An electron and a repulsive charge in a disc with a harmonic potential: hypervirial bounds

In effective atomic units, H = −½∇² + 1/r + 0.03125r² acts in the 2D continuum region r < 3, with ψ = 0 at r = 3. States go as e^(imφ). Use moments of the density to locate E, the lowest level with m = −1, and its force on the wall at r = R = 3, meaning −∂E/∂R at fixed potential. Levels are counted within that sector.

Bounds, including intermediate ones, are rounded outwards (lower ones down, upper ones up), and the e at which the search starts is rounded down. Gaps come from the printed numbers.

With r = 3x and e = 18E, u = √r × (radial function) obeys −u″ + Qu = eu, where Q = (3/4)/x² + 6/x + (81/16)x². Let ∫u² dx = 1 and w = u′(1)². For g(0) = 0, the commutator with g∂ + ∂g gives ⟨Dg⟩ = g(1)w, where Dg = ½g‴ + 2(e − Q)g′ − Q′g. So
  g = x: w = 2e − 6⟨1/x⟩ − (81/4)⟨x²⟩
  g = x²: w = 4e⟨x⟩ − (3/2)⟨1/x⟩ − 18 − (243/8)⟨x³⟩
  g = x³: w = 6e⟨x²⟩ − 30⟨x⟩ − (81/2)⟨x⁴⟩
  g = x⁴: w = 8e⟨x³⟩ + (15/2)⟨x⟩ − 42⟨x²⟩ − (405/8)⟨x⁵⟩
  g = x⁵: w = 10e⟨x⁴⟩ + 24⟨x²⟩ − 54⟨x³⟩ − (243/4)⟨x⁶⟩
  g = x⁶: w = 12e⟨x⁵⟩ + (105/2)⟨x³⟩ − 66⟨x⁴⟩ − (567/8)⟨x⁷⟩
  g = x⁷: w = 14e⟨x⁶⟩ + 96⟨x⁴⟩ − 78⟨x⁵⟩ − 81⟨x⁸⟩
  g = x⁸: w = 16e⟨x⁷⟩ + (315/2)⟨x⁵⟩ − 90⟨x⁶⟩ − (729/8)⟨x⁹⟩
If Dg > 0 inside and g(1) ≤ 0, the two sides have opposite signs, so no level has that e. Dg is linear in e, so checking two energies excludes all between. The windows below are placed knowing the levels, from local-energy bounds.

Since 1/r + 0.03125r² ≥ 0.594, and the lowest level without it is at least 0.8156, E ≥ 1.409. The search therefore starts at e = 25.

g = 7x − 56x² + 270x³ − 713x⁴ + 943x⁵ − 594x⁶ + 143x⁷ has g(1) = 0 and
  x·Dg = e(14x − 224x² + 1620x³ − 5704x⁴ + 9430x⁵ − 7128x⁶ + 2002x⁷) + 42 + 1008x − (26895/2)x² + (209745/4)x³ − 80406x⁴ + 41997x⁵ + (199533/8)x⁶ − (229149/4)x⁷ + (168399/4)x⁸ − 11583x⁹.
At e = 25 that is 42 + 1358x − (38095/2)x² + (371745/4)x³ − 223006x⁴ + 277747x⁵ − (1226067/8)x⁶ − (28949/4)x⁷ + (168399/4)x⁸ − 11583x⁹, which stays above 2.1 on 0 < x < 1, coming closest near x = 0.31.
At e = 26.5 that is 42 + 1379x − (38767/2)x² + (381465/4)x³ − 231562x⁴ + 291892x⁵ − (1311603/8)x⁶ − (16937/4)x⁷ + (168399/4)x⁸ − 11583x⁹, which stays above 0.071 on 0 < x < 1, coming closest near x = 0.61.
This excludes 25 ≤ e ≤ 26.5.

g = 5x − 20x² + 66x³ − 527x⁵ + 1081x⁶ − 833x⁷ + 228x⁸ has g(1) = 0 and
  x·Dg = e(10x − 80x² + 396x³ − 5270x⁵ + 12972x⁶ − 11662x⁷ + 3648x⁸) + 360x − 1980x² − (50997/4)x³ + 85818x⁴ − 153987x⁵ + 100884x⁶ + (45981/4)x⁷ − (612927/8)x⁸ + 67473x⁹ − (41553/2)x¹⁰.
At e = 26.5 that is 625x − 4100x² − (9021/4)x³ + 85818x⁴ − 293642x⁵ + 444642x⁶ − (1190191/4)x⁷ + (160449/8)x⁸ + 67473x⁹ − (41553/2)x¹⁰, which stays above x on 0 < x < 1, coming closest near x = 0.33.
At e = 27.5 that is 635x − 4180x² − (7437/4)x³ + 85818x⁴ − 298912x⁵ + 457614x⁶ − (1236839/4)x⁷ + (189633/8)x⁸ + 67473x⁹ − (41553/2)x¹⁰, which stays above 0.34x on 0 < x < 1, coming closest near x = 0.62.
This excludes 26.5 ≤ e ≤ 27.5.

g = −x² + 8x³ − 68x⁴ + 234x⁵ − 354x⁶ + 244x⁷ − 63x⁸ has g(1) = 0 and
  x·Dg = e(−4x² + 48x³ − 544x⁴ + 2340x⁵ − 4248x⁶ + 3416x⁷ − 1008x⁸) + 3/2 + 18x − 750x² + 8472x³ − (249525/8)x⁴ + 46464x⁵ − 25512x⁶ − (17091/2)x⁷ + (100359/4)x⁸ − 19764x⁹ + (45927/8)x¹⁰.
At e = 38 that is 3/2 + 18x − 902x² + 10296x³ − (414901/8)x⁴ + 135384x⁵ − 186936x⁶ + (242525/2)x⁷ − (52857/4)x⁸ − 19764x⁹ + (45927/8)x¹⁰, which stays above 0.54 on 0 < x < 1, coming closest near x = 0.11.
At e = 45 that is 3/2 + 18x − 930x² + 10632x³ − (445365/8)x⁴ + 151764x⁵ − 216672x⁶ + (290349/2)x⁷ − (81081/4)x⁸ − 19764x⁹ + (45927/8)x¹⁰, which stays above 0.22 on 0 < x < 1, coming closest near x = 0.30.
This excludes 38 ≤ e ≤ 45.

Local-energy bounds show that the lowest level is the only one between e = 27.5 and 38, with the next Δ ≈ 37.9 higher. For each degree of g, linear programs extend chains of excluded windows inwards from those two values until the steps become small, each aimed part of the way to the known level and checked exactly. On what is left, any g with g(1) = 1 puts w between the extremes of Dg.
degree | new windows | e ≥ | e ≤ | gap/Δ | w ≥ | w ≤ | seconds
4 | 0 | 27 | 38 | 0.29 | 22 | 57 | 0.04
6 | 0 | 27 | 38 | 0.29 | 35 | 57 | 0.07
8 | 10 | 27.7 | 28.9 | 0.032 | 36.4 | 38.9 | 0.3
10 | 12 | 28.222 | 28.288 | 0.0017 | 37.62 | 37.79 | 0.4
12 | 10 | 28.246 | 28.264 | 4.7e-4 | 37.691 | 37.752 | 0.4
14 | 16 | 28.2548 | 28.2605 | 1.5e-4 | 37.720 | 37.746 | 0.6
16 | 6 | 28.2572 | 28.2604 | 8.4e-5 | 37.731 | 37.745 | 0.5
The best of these give 1.56984 ≤ E ≤ 1.57003, and the force w/(2R³) = w/54 lies between 0.69872 and 0.69899.

The eigenfunction has e ≈ 28.26, ⟨1/x⟩ ≈ 1.8944, ⟨x⟩ ≈ 0.58345 and ⟨x²⟩ ≈ 0.36595 (uncertified), so the first relation reads w ≈ 56.52 − 11.37 − 7.41 ≈ 37.7.